Relaxation rate of a facilitated spin chain with a softened constraint

In equilibrium the sites of an infinite chain independently hold 0 or 1, with probabilities 2/3 and 1/3. Site i is redrawn at rate 1 if all of {i − 1, i + 1} are 1, and at rate 1/100 otherwise. Bound the generator's gap Δ.

All bounds are rounded outwards (lower ones down, upper ones up). The percentage width comes from the printed bounds, as does the percentage after “at least”, which is rounded down.

Minus the generator is H = Σhᵢ, where hᵢ = g(1 − average over site i), and the rate g depends on the context, which is written with a dot for that site. Comparison with independent sites gives Δ ≥ 1/100.

On 2 free sites (in parentheses) between fixed ones, the nonzero blocks of H are
0(00,01,10,11)0: [[2,−1,−1,0], [−2,3,0,−1], [−2,0,3,−1], [0,−2,−2,4]]/300, eigenvalues 0, 1/100 (×2), 1/50
0(00,01,10,11)1 (and 1 more with this spectrum): [[2,−1,−1,0], [−2,3,0,−1], [−2,0,102,−100], [0,−2,−200,202]]/300, characteristic polynomial x(100x − 1)(5000x² − 5100x + 67), eigenvalues 0, 1/100, 0.0133, 1.01
1(00,01,10,11)1: [[2,−1,−1,0], [−2,102,0,−100], [−2,0,102,−100], [0,−200,−200,400]]/300, characteristic polynomial x(50x − 17)(50x² − 84x + 1), eigenvalues 0, (42 − √1714)/50, 17/50, (42 + √1714)/50

On 3 free sites, the nonzero blocks of H are
0(000,001,010,011,100,101,110,111)0: [[3,−1,−1,0,−1,0,0,0], [−2,4,0,−1,0,−1,0,0], [−2,0,4,−1,0,0,−1,0], [0,−2,−2,5,0,0,0,−1], [−2,0,0,0,4,−1,−1,0], [0,−2,0,0,−2,104,0,−100], [0,0,−2,0,−2,0,5,−1], [0,0,0,−2,0,−200,−2,204]]/300, eigenvalues 0, 1/100 (×2), 0.0114, 1/50 (×2), 0.0252, …
0(000,001,010,011,100,101,110,111)1 (and 1 more with this spectrum): [[3,−1,−1,0,−1,0,0,0], [−2,4,0,−1,0,−1,0,0], [−2,0,103,−100,0,0,−1,0], [0,−2,−200,203,0,0,0,−1], [−2,0,0,0,4,−1,−1,0], [0,−2,0,0,−2,104,0,−100], [0,0,−2,0,−2,0,104,−100], [0,0,0,−2,0,−200,−200,402]]/300, eigenvalues 0, 1/100, 0.0114, 0.0150, 0.0221, …
1(000,001,010,011,100,101,110,111)1: [[3,−1,−1,0,−1,0,0,0], [−2,4,0,−1,0,−1,0,0], [−2,0,202,−100,0,0,−100,0], [0,−2,−200,302,0,0,0,−100], [−2,0,0,0,4,−1,−1,0], [0,−2,0,0,−2,104,0,−100], [0,0,−200,0,−2,0,302,−100], [0,0,0,−200,0,−200,−200,600]]/300, eigenvalues 0, 0.0113, 0.0133, 0.0192, 0.271, …

A short certificate, checked exactly, is M = 0.5{h₁,h₂} + 0.5{h₂,h₃} + {h₁,h₃} + ΣᵢΣ_P aᵢ(P) g(P) Pᵢ ≥ 0, where h = Σg(P) P, with one projector P for each context:
context | g | a₁, a₂, a₃ | g − Σa
0·0, 1·0 | 1/100 | 0, 0, 0.002 | 0.008
0·1 | 1/100 | 0.001, 0, 0.001 | 0.008
1·1 | 1 | 0.25, 0.5, 0.242 | 0.008
The anticommutators have total weight 1 at each distance up to 2, as in H², and farther terms commute and have products ≥ 0. So the translates of M add up to at most H² − 0.008H, and Δ ≥ 0.008.

Upper bounds. A test function Σₓe^(ikx)uₓ gives Δ ≤ f/S, its Dirichlet form over its variance, per site. Below, [w] is 1 where the string w occurs and 0 elsewhere. For u = [00] at k = 0, f sums probability × rate × |change|² over one direction of each move that contributes: 0(1→0)0 4/27 × 1/150 × 4; 0(1→0)1 2/27 × 1/150 × 1; 1(1→0)0 2/27 × 1/150 × 1. S is the Fourier sum of the covariances at all distances, and both come from unrounded values. The best few distinct bounds from each length of string, with k the best multiple of π/2 or π/3 for each u:
u | mean | covariance at distance 0, 1, … | k | S | f | Δ ≤
[0] | 2/3 | 2/9 | 0 | 2/9 | 2/75 | 3/25
[00] | 4/9 | 20/81, 8/81 | 0 | 4/9 | 2/405 | 1/90
[11] | 1/9 | 8/81, 2/81 | π | 4/81 | 2/2025 | 1/50
[000] | 8/27 | 152/729, 80/729, 32/729 | 0 | 376/729 | 118/18225 | 59/4700
[001] | 4/27 | 92/729, −16/729, −16/729 | π/2 | 124/729 | 44/18225 | 11/775
[0000] | 16/81 | 1040/6561, 608/6561, 320/6561, 128/6561 | 0 | 3152/6561 | 224/32805 | 14/985
[00000] | 32/243 | 0.114, 0.0704, 0.0412, 0.0217, … | 0 | 0.398 | 0.00640 | 0.0161
[000000] | 64/729 | 0.0801, 0.0508, 0.0313, 0.0183, … | 0 | 0.308 | 0.00558 | 0.0182
Optimizing u on 2, 3, 7, 9 sites (2, 4, 64, 256 parameters, 0.3 s) gives Δ ≤ 0.01111, 0.010993, 0.0109693, 0.0109689 at k = 0.

Lower bounds. Let εₘ be the least nonzero level of m consecutive terms with the worst fixed boundary. Terms more than 1 apart commute, so their products are ≥ 0, and ‖h‖ ≤ 1. Squaring the block and adding its translates, as Knabe did, then gives Δ ≥ (mεₘ − 1)/(m − 1), which no length below makes positive. More flexibly, a semidefinite program makes Σᵢⱼhᵢhⱼ/(m − |i − j|) − γΣhᵢ/m + Y⊗1 − 1⊗Y ≥ 0 on the block, where Y acts on the excited states of m − 1 terms, within each class of strings that they connect. Over all translates Y cancels and only distant products are missing, so H² ≥ γH and Δ ≥ γ.
m | largest matrix | εₘ ≥ | that boundary | unknowns in Y | γ | seconds
2 | 4 | 1/100 | 0…0 | 4 | fails (≈ −0.29) | <0.01
3 | 8 | 1/100 | 0…0 | 24 | 0.01085 | 0.02
4 | 16 | 1/100 | 0…0 | 112 | 0.010943 | 0.02
5 | 32 | 1/100 | 0…0 | 480 | 0.0109642 | 0.09
6 | 64 | 1/100 | 0…0 | 1984 | 0.0109677 | 2
7 | 128 | 0.0099999 | 0…0 | – | not run | 0.03
8 | 256 | 0.0099999 | 0…0 | – | not run | 0.1

What mattered at m = 6. Each version of that inequality is limited by a worst block state (uncertified), whose products at distance 0, 1, … add up to about the best γ, in units of its energy. With Y = 0 it has 50, ≈0, ≈0, ≈0, ≈0, 50% of its energy on successive terms (averaged over degenerate states), whereas Y forces equal shares.
version | % of its energy in the leading contexts | products by distance | γ
Y = 0 | 0·0: 66, 0·1: 17, 1·0: 17 | 0.0100, ≈0, ≈0, ≈0, ≈0, ≈0 | 0.00999
no products beyond distance 1 | 1·1: 80, 0·1: 7, 1·0: 7, 0·0: 6 | 0.800, −0.811 | none
full | 0·0: 72, 0·1: 14, 1·0: 14, the rest: <1 | 0.0109, −0.0001, 0.0001, ≈0, ≈0, ≈0 | 0.0109677

So 0.0109677 ≤ Δ ≤ 0.0109689, a width of 0.011% of the upper bound. The level ε₈ ≤ 0.0100001, with 50, ≈0, ≈0, ≈0, ≈0, ≈0, ≈0, 50% of its energy on successive terms (averaged over its degenerate states), lies at least 8.8% below Δ: the ends put it inside the bulk gap.